Bounds on the charge gap of tetrathiafulvalene in the Hubbard model

The molecule is C₆H₄S₄, with the SMILES C1=CSC(=C2SC=CS2)S1. Its 10 heavy atoms, numbered in that order, have one π orbital each, and the 11 bonds are 1–2–…–9, 1–10, 4–10 and 5–9. The Hamiltonian is H = −t Σ hᵢⱼ + Σ εᵢnᵢ + U Σ nᵢ↑nᵢ↓, where hᵢⱼ = Σσ (c†ᵢσ cⱼσ + h.c.) hops along a bond. Here t = 1 and U = 2, so energies are in units of t. The site energy εᵢ is −2 on sulfurs 3, 6, 9 and 10, and 0 elsewhere.

E(N) is the lowest energy of this finite lattice model with N π electrons and any spin. We bound Δ = E(15) + E(13) − 2E(14), the model's ionization energy less its electron affinity.

Bounds are rounded outwards (lower ones down, upper ones up). Differences and percentages come from the printed numbers.

The Hückel levels are −3.3028, −3, −2.3028 (twice), −1, −0.6180, 0.3028, 1.3028 (twice) and 1.6180, so 14 free electrons close a shell below a gap of 1.0000.

energy | N = 13 | N = 14 | N = 15 | second difference
free electrons | −24.7500 | −24.4472 | −23.1444 | 1.0000
least interaction energy | 6 | 8 | 10 | 0
best determinant found (upper bounds) | −15.810 | −14.079 | −11.625 | 0.723
Lanczos vector (upper bounds) | −16.246 | −14.572 | −11.942 | 0.956

The Lanczos vectors have spins 1/2, 0 and 1/2. To prove Δ > 0, lower bounds on E(13) and E(15) must add up to more than 2×(−14.572) = −29.144. For each N we minimize ⟨H⟩ over moments for which ⟨A†B⟩ is a positive semidefinite matrix and ⟨A†(Σnᵢ − N)⟩ = 0, averaging over the eight permutations of the atoms that preserve H, and verify the dual solution in interval arithmetic. For N = 13 and 15 every multiplet has a member with total Sᶻ = ½, so that is fixed too. Rung 0 draws A and B from 1, cᵢσ, nᵢ, nᵢ↑nᵢ↓, cᵢ↑cᵢ↓ and the spins Sᵢ, and each later rung adds a family, all together with adjoints, spin-rotated images and i ↔ j.

rung | added | most moments | seconds | E(13) ≥ | E(14) ≥ | E(15) ≥ | Δ ≥ | Δ ≤
0 | – | 150 | 0.5 | −18.746 | −16.448 | −13.145 | −2.747 | 4.708
1 | nᵢ↓cᵢ↑ on the 10 atoms | 212 | 0.6 | −16.558 | −14.886 | −12.386 | 0.200 | 1.584
2 | Sᶻᵢcⱼ↑ + S⁻ᵢcⱼ↓ on the 11 bonds | 446 | 1.7 | −16.327 | −14.624 | −12.061 | 0.756 | 1.060
3 | Sᶻᵢcₖ↑ + S⁻ᵢcₖ↓ on the 14 pairs i, k two bonds apart | 942 | 8.3 | −16.299 | −14.597 | −12.026 | 0.819 | 1.006
4 | c†ᵢσ cⱼσ′ and cᵢσ cⱼσ′ on the 11 bonds | 1228 | 14 | −16.294 | −14.595 | −12.005 | 0.845 | 1.002
5 | nᵢcⱼ↑ on the 11 bonds | 1683 | 29 | −16.279 | −14.587 | −11.979 | 0.886 | 0.986
6 | c†ⱼ↓cᵢ↑cᵢ↓ on the 11 bonds | 2252 | 52 | −16.262 | −14.579 | −11.961 | 0.921 | 0.970

Rung 1 is the first to prove Δ > 0. By the last, 14 electrons are favoured over both 13 and 15 for every chemical potential between −14.572 + 16.262 = 1.690 and −11.961 + 14.572 = 2.611. Rung 2 shows that the determinants' 0.723 is too low. The last brackets on the three energies are 0.016, 0.007 and 0.019 wide, which makes that on Δ 0.049 wide, or 5.1% of the trial states' |Δ|.

Rung 6 gives these bounds when it is told less about the sector.

rung 6 with | E(13) ≥ | E(14) ≥ | E(15) ≥ | Δ ≥ | Δ ≤
no condition on Sᶻ | −16.275 | −14.579 | −11.976 | 0.893 | 0.970
only ⟨Σnᵢ⟩ = N | −16.275 | −14.579 | −11.976 | 0.893 | 0.970

These are some of the last rung's uncertified moments, with the symmetry-averaged trial states' in brackets.

moment | N = 13 | N = 14 | N = 15
⟨n₁⟩ | 1.060 (1.060) | 1.105 (1.103) | 1.313 (1.312)
⟨n₃⟩ | 1.671 (1.673) | 1.793 (1.795) | 1.824 (1.827)
⟨n₄⟩ | 1.037 (1.036) | 1.205 (1.205) | 1.225 (1.220)
Σ⟨nᵢ↑nᵢ↓⟩ | 3.980 (3.998) | 4.682 (4.690) | 5.416 (5.437)